The saturation field of a spin-(½, 1) Heisenberg strip with two sites, one triangle and two squares per cell

Each cell n ∈ ℤ has spins aₙ and bₙ of lengths ½ and 1 (ħ = 1), and

H = H₀ − h Sᶻ_total, with H₀ = Σₙ [aₙ·aₙ₊₁ + aₙ·bₙ₊₁ + bₙ·aₙ₊₂ + aₙ·aₙ₊₂].

Bracket h_sat, the least h at which the polarized state is a ground state.

Upper bounds are rounded up.

The polarized state has ⟨H₀⟩ = 2 × 1/4 + 2 × 1/2 = 1.5 per cell. A magnon (one spin lowered by a step) of momentum k costs an eigenvalue of h + T, where the Hermitian matrix T has

T_aa = −4 + cos k + cos 2k, T_bb = −1, T_ab = 0.5√2 (e^(ik) + e^(−2ik)).

With u = cos k, det(h + T) = h² + 2u²h + uh − 6h − 4u³ − 2u² + 2u + 4. This is h(h − 3) at k = 0 and (h − 4)(h − 1) at k = π. Over all k, the largest root in h occurs at k ≈ 0.610π. Below it a magnon lowers the energy, so h_sat ≥ h₁ ≈ 5.52084.

For each spin let ν = s − Sᶻ and β = S⁺/√(2s). Then, summing the quadratic form over sites, H = const + β†(h + T)β + V, with

V = Σₙ [ν(aₙ)ν(aₙ₊₁) + ν(aₙ)ν(bₙ₊₁) + ν(bₙ)ν(aₙ₊₂) + ν(aₙ)ν(aₙ₊₂) + (h − 1) ν(bₙ)(ν(bₙ) − 1)/2].

Every part is nonnegative at h₁, so h_sat = h₁ exactly.

For comparison, H is the sum of the translates of

K = (1/2) (a₁·a₂ + a₂·a₃) + a₁·b₂ + b₁·a₃ + a₁·a₃ − h[(1/3) (aᶻ₁ + aᶻ₂ + aᶻ₃) + (1/2) (bᶻ₁ + bᶻ₂)],

whose polarized state lies below all its states with 1, 2, 3 and 4 magnons beyond h ≈ 7.2314, 4.894, 3.143 and 2.212 respectively (no larger number needs more than the highest of these), so h_sat ≤ 7.232. Adding to K the best terms that cancel between translates gives 5.52085.

With coupling g on aₙ·aₙ₊₂, the cluster a₁…b₃ confirms each h₁ as h_sat to 0.00001:

g | h₁ | reached at
−1 | 4 | k = π
0.25 | 4.4769 | k ≈ 0.706π
0.5 | (21 + 3√33)/8 ≈ 4.7792 | cos k = −1/2
1.5 | 6.3768 | k ≈ 0.577π
2 | 2 + 2√7 ≈ 7.2915 | k ≈ 0.557π
3 | 9.1990 | k ≈ 0.536π